Weighted Anderson clusters for the spin-(1, 3/2, 1) Heisenberg strip of corner-sharing triangles with pendant spins

Each cell n ∈ ℤ has spins aₙ, bₙ and cₙ of lengths 1, 3/2 and 1 (ħ = 1), and

H = Σₙ [aₙ·bₙ + bₙ·aₙ₊₁ + 1.5 aₙ·aₙ₊₁ + 0.5 bₙ·cₙ].

Bound the ground-state energy per cell, e, by sharing each coupling among its copies in a finite cluster, equally and then optimally.

Gaps come from the printed, rounded bounds.

If the translates of K add up to H, then e is at least K's lowest level. All bounds are verified and rounded outwards. On the consecutive sites a₁, b₁, c₁, a₂ (written a₁…a₂), equal shares give

K = a₁·b₁ + b₁·a₂ + (3/2) a₁·a₂ + (1/2) b₁·c₁.

The sectors of K begin at −(33 + √41)/8 ≈ −4.9254 for total spin ½ (5 multiplets), −3.926 for 3/2 (7), −2.25 for 5/2 (6), 0.75 for 7/2 (3) and 5.25 for 9/2 (1). So e ≥ −4.926.

On a₁…b₂, equal shares give

K = (1/2) (a₁·b₁ + a₂·b₂ + b₁·c₁) + b₁·a₂ + (3/2) a₁·a₂.

The lowest sectors of K begin at −3.823 for total spin 0 (7 multiplets), −4.915 for 1 (18), −5.2773 for 2 (21) and −4.624 for 3 (17). So e ≥ −5.278.

The lowest multiplet has ⟨a₁·b₁⟩ = 1.03 and ⟨a₂·b₂⟩ = −1.44. To first order, moving part of a positive coupling to a copy with a higher mean raises the level. Optimizing and rounding gives

K = 0.75 a₁·b₁ + 0.25 a₂·b₂ + b₁·a₂ + 1.5 a₁·a₂ + 0.5 b₁·c₁.

The lowest sectors of K begin at −3.821 for total spin 0, −4.8443 for 1, −4.813 for 2 and −4.076 for 3. So e ≥ −4.845. This cluster's −4.844 in the table below uses the shares before rounding.

Matrix-product states of bond dimension χ give e ≤ −3.689 (χ = 2), −3.944 (χ = 4), −4.093 (χ = 8), −4.138 (χ = 16), −4.151 (χ = 32) and −4.154 (χ = 48). For 7 of the 11 clusters tried, picked by their results, the table has the lower bound with equal shares, that level's total spin, and the bound with optimized shares. A gap is the distance to −4.154 as a fraction of |e| ≈ 4.154.

cluster | spins | states | equal shares | total spin | gap | optimized | gap | time
a₁…a₂ | 4 | 108 | −4.926 | ½ | 19% | −4.926 | 19% | 0.01 s
a₁…b₂ | 5 | 432 | −5.278 | 2 | 27% | −4.844 | 17% | 0.03 s
a₁…c₂ | 6 | 1296 | −5.235 | 1 | 26% | −4.844 | 17% | 0.04 s
a₁…a₃ | 7 | 3888 | −4.556 | 0 | 9.7% | −4.390 | 5.7% | 0.1 s
c₁…c₃ | 7 | 3888 | −5.235 | degenerate | 26% | −4.844 | 17% | 0.06 s
b₁…b₃ | 7 | 5184 | −5.477 | ½ | 32% | −4.797 | 15% | 0.2 s
a₁…b₃ | 8 | 15552 | −4.820 | ½ | 16% | −4.381 | 5.5% | 0.6 s

So −4.381 ≤ e ≤ −4.154. The lower bound comes from the row a₁…b₃, by a separate certificate that is not printed. The cluster c₁…c₃, which cuts b₁·a₂, a₁·a₂, b₁·c₁ on the left and b₃·a₄, a₃·a₄ on the right, leaves an optimized gap of 0.690, which is 2.9 times the 0.236 of a₁…a₃, which cuts b₀·a₁, a₀·a₁ on the left and a₃·b₃, a₃·a₄ on the right.

On a₁…b₃, the rounded shares below, listed from left to right, prove e ≥ −4.383. This cluster's −4.381 in the table above uses the shares before rounding. At the optimum, some state of the lowest level gives all copies of a term one mean. The means are uncertified.

term | copies' means at equal shares | new shares | common mean at the optimum | trial state
aₙ·bₙ | 0.33, 0.39, −1.88 | 0.36, 0.61, 0.03 | −0.995 | −1.000
bₙ·aₙ₊₁ | −1.38, −1.66 | 0.63, 0.37 | −1.120 | −1.029
aₙ·aₙ₊₁ | −1.37, −0.90 | 0.74, 0.76 | −0.778 | −0.661
bₙ·cₙ | −2.43, −2.40 | 0.26, 0.24 | −2.197 | −2.267

With coupling J on bₙ·cₙ, the cluster a₁…b₂ has these rounded best shares. The upper bounds use χ ≤ 16.

J | equal-share bound | shares of aₙ·bₙ | e ≥ | e ≤
0.25 | −4.675 | 0.75, 0.25 | −4.337 | −3.592
0.75 | −5.890 | 0.75, 0.25 | −5.405 | −4.714
1 | −6.507 | 0.8, 0.2 | −5.955 | −5.302
1.5 | −7.747 | 0.8, 0.2 | −7.174 | −6.508